Certifying the spin gap of a pentagonal antiprism in the Hubbard model

The 10 sites have one orbital each, and the 20 bonds are 1–2–…–10, 1–3, 1–9, 1–10, 2–4, 2–10, 3–5, 4–6, 5–7, 6–8, 7–9 and 8–10. The Hamiltonian is H = −Σ tᵢⱼhᵢⱼ + U Σ nᵢ↑nᵢ↓, where hᵢⱼ = Σσ (c†ᵢσ cⱼσ + h.c.) hops along a bond. The hopping tᵢⱼ is 0.5 on 1–2, 1–10, 2–3, 3–4, 4–5, 5–6, 6–7, 7–8, 8–9 and 9–10, and 1 on the other bonds, with U = 3.

For 11 electrons in this finite lattice model, E(S) is the lowest energy with total spin S. Which spin lies lowest, and by how much?

Bounds are rounded outwards (lower ones down, upper ones up). Gaps and percentages come from the rounded numbers.

The one-electron levels are −3, −1.427 (twice), −1, 0.191 (twice), 1.309 (twice) and 1.927 (twice), so 11 free electrons leave an open shell, with three in the two orbitals at 0.191. The table has the first four of the five possible spins.

S | multiplets | free electrons | E(S) ≤ (Lanczos vector)
1/2 | 27,720 | −13.14 | −5.617
3/2 | 19,800 | −12.02 | −4.813
5/2 | 4,950 | −9.71 | −3.366
7/2 | 440 | −6.35 | −1.606

The trial states suggest Δ = E(3/2) − E(1/2) ≈ 0.804, but a positive lower bound on Δ needs a lower bound on E(3/2) above −5.617. We minimize ⟨H⟩ over moments for which ⟨A†B⟩ is a positive semidefinite matrix, and verify the dual solution in interval arithmetic. The sector enters as ⟨A†Z⟩ = 0 for Z = Σnᵢ − 11 and the total Sᶻ − S and S⁺, which annihilate a multiplet's top state. Moments are averaged over the 20 permutations of the sites that preserve H. Rung 0 draws A and B from 1, cᵢσ, nᵢ, nᵢ↑nᵢ↓, cᵢ↑cᵢ↓ and the spins Sᵢ, and each later rung adds a family, all together with adjoints, spin-rotated images and i ↔ j.

rung | added | moments | seconds | E(1/2) ≥ | E(3/2) ≥ | Δ ≥ | Δ ≤
0 | – | 53 and 53 | 0.1 | −10.136 | −9.018 | −3.401 | 5.323
1 | nᵢ↓cᵢ↑ on the 10 sites | 73 and 73 | 0.09 | −6.606 | −5.902 | −0.285 | 1.793
2 | Sᶻᵢcⱼ↑ + S⁻ᵢcⱼ↓ on the 20 bonds | 231 and 231 | 0.5 | −6.085 | −5.388 | 0.229 | 1.272
3 | Sᶻᵢcₖ↑ + S⁻ᵢcₖ↓ on the 20 pairs i, k two bonds apart | 521 and 521 | 2.1 | −5.953 | −5.285 | 0.332 | 1.140
4 | c†ⱼ↓cᵢ↑cᵢ↓ on the 20 bonds | 872 and 872 | 4.9 | −5.942 | −5.243 | 0.374 | 1.129
5 | nᵢcⱼ↑ on the 20 bonds | 1309 and 1309 | 16 | −5.899 | −5.126 | 0.491 | 1.086
6 | c†c and cc on all 45 pairs (the D, Q and G conditions) | 1591 and 1591 | 30 | −5.836 | −5.055 | 0.562 | 1.023

Rung 2 is the first to prove Δ > 0, and the last bracket is 57% as wide as the expected gap. For the other spins, rung 1 without the condition on S⁺ gives E(S) ≥ −4.455 for all S ≥ 5/2. So the ground state is a doublet, and these bounds put every other spin at least 0.562 higher. The differences of each rung's two lower bounds, 0.704, 0.697, 0.668, 0.699, 0.773 and 0.781 from rung 1 on, are only estimates. At rung 6, a rotation-invariant mixture with only ⟨S²⟩ ≥ 15/4 has 726 moments and gives E(3/2) ≥ −5.546, a loss of 0.491. Keeping Sᶻ = 3/2 but dropping the condition on S⁺ gives −5.057, a loss of 0.002.

Some uncertified moments at rung 6, beside the symmetry-averaged trial states', are:

moment | S = 1/2, optimum | S = 1/2, trial | S = 3/2, optimum | S = 3/2, trial
⟨Sᶻ₁⟩ | 0.050 | 0.050 | 0.150 | 0.150
⟨h₁₂⟩ | 0.211 | 0.194 | 0.344 | 0.346
⟨h₁₃⟩ | 1.056 | 1.077 | 0.890 | 0.906
electrons per orbital at −1.427 | 1.919 | 1.924 | 1.887 | 1.909
electrons per orbital at −1.000 | 1.867 | 1.875 | 1.795 | 1.848
electrons per orbital at 0.191 | 1.345 | 1.383 | 1.061 | 1.039
electrons per orbital at 1.309 | 0.209 | 0.174 | 0.533 | 0.524
electrons per orbital at 1.927 | 0.125 | 0.114 | 0.152 | 0.138

For other values of U the first rungs give these lower bounds on Δ.

U | E(1/2) ≤ | E(3/2) ≤ | difference | rung 1 | rung 2 | rung 3 | rung 4 | rung 5 | rung 6
−8 | −45.346 | −39.637 | 5.709 | 3.797 | 4.292 | 4.429 | 4.603 | 5.080 | 5.152
−2 | −19.771 | −18.070 | 1.701 | 1.100 | 1.218 | 1.269 | 1.373 | 1.560 | 1.614
1 | −10.301 | −9.344 | 0.957 | 0.687 | 0.801 | 0.850 | 0.870 | 0.907 | 0.931
2 | −7.802 | −6.939 | 0.863 | 0.168 | 0.481 | 0.568 | 0.604 | 0.689 | 0.750
4 | −3.697 | −2.945 | 0.752 | −0.641 | 0.034 | 0.140 | 0.187 | 0.324 | 0.384
8 | 2.386 | 2.925 | 0.539 | −1.433 | −0.397 | −0.295 | −0.239 | −0.069 | −0.044
16 | 11.813 | 12.123 | 0.310 | −1.807 | −0.665 | −0.549 | −0.486 | −0.314 | −0.297